A ground-state mean from energy bounds: an Ising model with transverse fields on some sites on a star with four arms

Each site has a spin ½ with Pauli matrices X, Y, Z, and a string is a product of these. Enclose ⟨O⟩ in any ground state, for
  (a) H = 2Z₁Z₂ + 2Z₁Z₃ + 2Z₁Z₄ + 2Z₁Z₅ − X₁ − X₂ − X₃
    O = X₂
  (b) H = Z₁Z₂ + Z₁Z₃ + Z₁Z₄ + Z₁Z₅ − 3X₁
    O = −Z₁Z₂ − Z₁Z₃ − Z₁Z₄ − Z₁Z₅
  (c) H = −Z₁Z₂ − Z₁Z₃ − Z₁Z₄ − Z₁Z₅ − X₁ − 2X₄ − X₅
    O = X₄

Bounds are rounded outwards (lower ones down, upper ones up). Percentages come from the rounded numbers as printed.

(a) For an upper bound, take these blocks side by side (unnormalized, with Z = 1 on ↑):
  4|↓↑↑⟩ + |↓↓↑⟩ on sites 1, 3 and 4, with ⟨X₁⟩ = 0, ⟨Z₁⟩ = ⟨Z₁Z₄⟩ = −1, ⟨X₃⟩ = 8/17, ⟨Z₁Z₃⟩ = −15/17
  4|↑⟩ + |↓⟩ on site 2, with ⟨X₂⟩ = 8/17, ⟨Z₂⟩ = 15/17
  |↑⟩ on site 5, with ⟨Z₅⟩ = 1
A term's mean is the product of its parts' means in the blocks. This gives ⟨H⟩ = 2·(−1)·(15/17) + 2·(−15/17) + 2·(−1) + 2·(−1) − 8/17 − 8/17 = −144/17 ≤ −8.4705.

If K = H + λO has ⟨K⟩ ≥ L in every state, then in a ground state λ⟨O⟩ is at least L minus the trial energy.

For λ = 1, K = 2Z₁Z₂ + 2Z₁Z₃ + 2Z₁Z₄ + 2Z₁Z₅ − X₁ − X₃. On any set of mutually anticommuting strings P, Σ⟨P⟩² ≤ 1, because the operator Σ⟨P⟩P has the mean Σ⟨P⟩² and squares to that same number. These inequalities can be added with weights. The weighted sets
  1 × {Z₁Z₂, X₁}
  1 × {Z₁Z₃, X₃}
  1 × {Z₁Z₄, X₁}
  1 × {Z₁Z₅, X₁}
add up to ⟨Z₁Z₂⟩² + ⟨Z₁Z₃⟩² + ⟨Z₁Z₄⟩² + ⟨Z₁Z₅⟩² + 3⟨X₁⟩² + ⟨X₃⟩² ≤ 4. By Cauchy–Schwarz, with each squared coupling divided by its coefficient in that sum,
  ⟨K⟩² ≤ 4·(4 + 4 + 4 + 4 + 1/3 + 1) = 208/3,
so ⟨O⟩ ≥ (−√(208/3) + 8.4705) ≥ 0.143.

For λ = −1, K = 2Z₁Z₂ + 2Z₁Z₃ + 2Z₁Z₄ + 2Z₁Z₅ − X₁ − 2X₂ − X₃. The weighted sets
  4 × {Z₁Z₂, X₂}
  3 × {Z₁Z₃, X₃}
  3 × {Z₁Z₄, X₁}
  3 × {Z₁Z₅, X₁}
add up to 4⟨Z₁Z₂⟩² + 3⟨Z₁Z₃⟩² + 3⟨Z₁Z₄⟩² + 3⟨Z₁Z₅⟩² + 6⟨X₁⟩² + 4⟨X₂⟩² + 3⟨X₃⟩² ≤ 13. By Cauchy–Schwarz,
  ⟨K⟩² ≤ 13·(4/4 + 4/3 + 4/3 + 4/3 + 1/6 + 4/4 + 1/3) = 169/2,
so ⟨O⟩ ≤ (√(169/2) − 8.4705) ≤ 0.722.

Hence 0.143 ≤ ⟨O⟩ ≤ 0.722, which is 29% of [−1, 1]. Numerically (uncertified) ⟨O⟩ ≈ 0.453.

(b) For an upper bound, take these blocks side by side:
  |↑↑↑⟩ + 3|↓↑↑⟩ on sites 1, 3 and 4, with ⟨X₁⟩ = 3/5, ⟨Z₁⟩ = ⟨Z₁Z₃⟩ = ⟨Z₁Z₄⟩ = −4/5
  |↑⟩ on site 2, with ⟨Z₂⟩ = 1
  |↑⟩ on site 5, with ⟨Z₅⟩ = 1
This gives ⟨H⟩ = −4/5 − 4/5 − 4/5 − 4/5 − 3·(3/5) = −5.

For λ = 1/2, K = (1/2)Z₁Z₂ + (1/2)Z₁Z₃ + (1/2)Z₁Z₄ + (1/2)Z₁Z₅ − 3X₁. The weighted sets
  1 × {Z₁Z₂, X₁}
  1 × {Z₁Z₃, X₁}
  1 × {Z₁Z₄, X₁}
  1 × {Z₁Z₅, X₁}
add up to ⟨Z₁Z₂⟩² + ⟨Z₁Z₃⟩² + ⟨Z₁Z₄⟩² + ⟨Z₁Z₅⟩² + 4⟨X₁⟩² ≤ 4. By Cauchy–Schwarz,
  ⟨K⟩² ≤ 4·((1/4)/1 + (1/4)/1 + (1/4)/1 + (1/4)/1 + 9/4) = 13,
so ⟨O⟩ ≥ (−√13 + 5)/(1/2) ≥ 2.788.

For λ = −1/2, K = (3/2)Z₁Z₂ + (3/2)Z₁Z₃ + (3/2)Z₁Z₄ + (3/2)Z₁Z₅ − 3X₁. The weighted sets
  1 × {Z₁Z₂, X₁}
  1 × {Z₁Z₃, X₁}
  1 × {Z₁Z₄, X₁}
  1 × {Z₁Z₅, X₁}
add up to ⟨Z₁Z₂⟩² + ⟨Z₁Z₃⟩² + ⟨Z₁Z₄⟩² + ⟨Z₁Z₅⟩² + 4⟨X₁⟩² ≤ 4. By Cauchy–Schwarz,
  ⟨K⟩² ≤ 4·((9/4)/1 + (9/4)/1 + (9/4)/1 + (9/4)/1 + 9/4) = 45,
so ⟨O⟩ ≤ (√45 − 5)/(1/2) ≤ 3.417.

Hence 2.788 ≤ ⟨O⟩ ≤ 3.417, which is 7.9% of [−4, 4]. Numerically ⟨O⟩ ≈ 3.200.

(c) For an upper bound, take these blocks side by side:
  |↑↓↑⟩ + |↑↓↓⟩ + 3|↓↓↑⟩ + 7|↓↓↓⟩ on sites 1, 3 and 5, with ⟨X₁⟩ = 1/3, ⟨Z₁⟩ = −14/15, ⟨X₅⟩ = 11/15, ⟨Z₁Z₃⟩ = 14/15, ⟨Z₁Z₅⟩ = 2/3
  |↓⟩ on site 2, with ⟨Z₂⟩ = −1
  2|↑⟩ + 3|↓⟩ on site 4, with ⟨X₄⟩ = 12/13, ⟨Z₄⟩ = −5/13
This gives ⟨H⟩ = −(−14/15)·(−1) − 14/15 − (−14/15)·(−5/13) − 2/3 − 1/3 − 2·(12/13) − 11/15 = −1132/195 ≤ −5.8051.

For λ = 1, K = −Z₁Z₂ − Z₁Z₃ − Z₁Z₄ − Z₁Z₅ − X₁ − X₄ − X₅. The weighted sets
  3 × {Z₁Z₂, X₁}
  3 × {Z₁Z₃, X₁}
  4 × {Z₁Z₄, X₄}
  4 × {Z₁Z₅, X₅}
add up to 3⟨Z₁Z₂⟩² + 3⟨Z₁Z₃⟩² + 4⟨Z₁Z₄⟩² + 4⟨Z₁Z₅⟩² + 6⟨X₁⟩² + 4⟨X₄⟩² + 4⟨X₅⟩² ≤ 14. By Cauchy–Schwarz,
  ⟨K⟩² ≤ 14·(1/3 + 1/3 + 1/4 + 1/4 + 1/6 + 1/4 + 1/4) = 77/3,
so ⟨O⟩ ≥ (−√(77/3) + 5.8051) ≥ 0.738.

For λ = −2, K = −Z₁Z₂ − Z₁Z₃ − Z₁Z₄ − Z₁Z₅ − X₁ − 4X₄ − X₅. The weighted sets
  3 × {Z₁Z₂, X₁}
  3 × {Z₁Z₃, X₁}
  11 × {Z₁Z₄, X₄}
  4 × {Z₁Z₅, X₅}
add up to 3⟨Z₁Z₂⟩² + 3⟨Z₁Z₃⟩² + 11⟨Z₁Z₄⟩² + 4⟨Z₁Z₅⟩² + 6⟨X₁⟩² + 11⟨X₄⟩² + 4⟨X₅⟩² ≤ 21. By Cauchy–Schwarz,
  ⟨K⟩² ≤ 21·(1/3 + 1/3 + 1/11 + 1/4 + 1/6 + 16/11 + 1/4) = 665/11,
so ⟨O⟩ ≤ (√(665/11) − 5.8051)/2 ≤ 0.986.

Hence 0.738 ≤ ⟨O⟩ ≤ 0.986, which is 12% of [−1, 1]. Numerically ⟨O⟩ ≈ 0.905.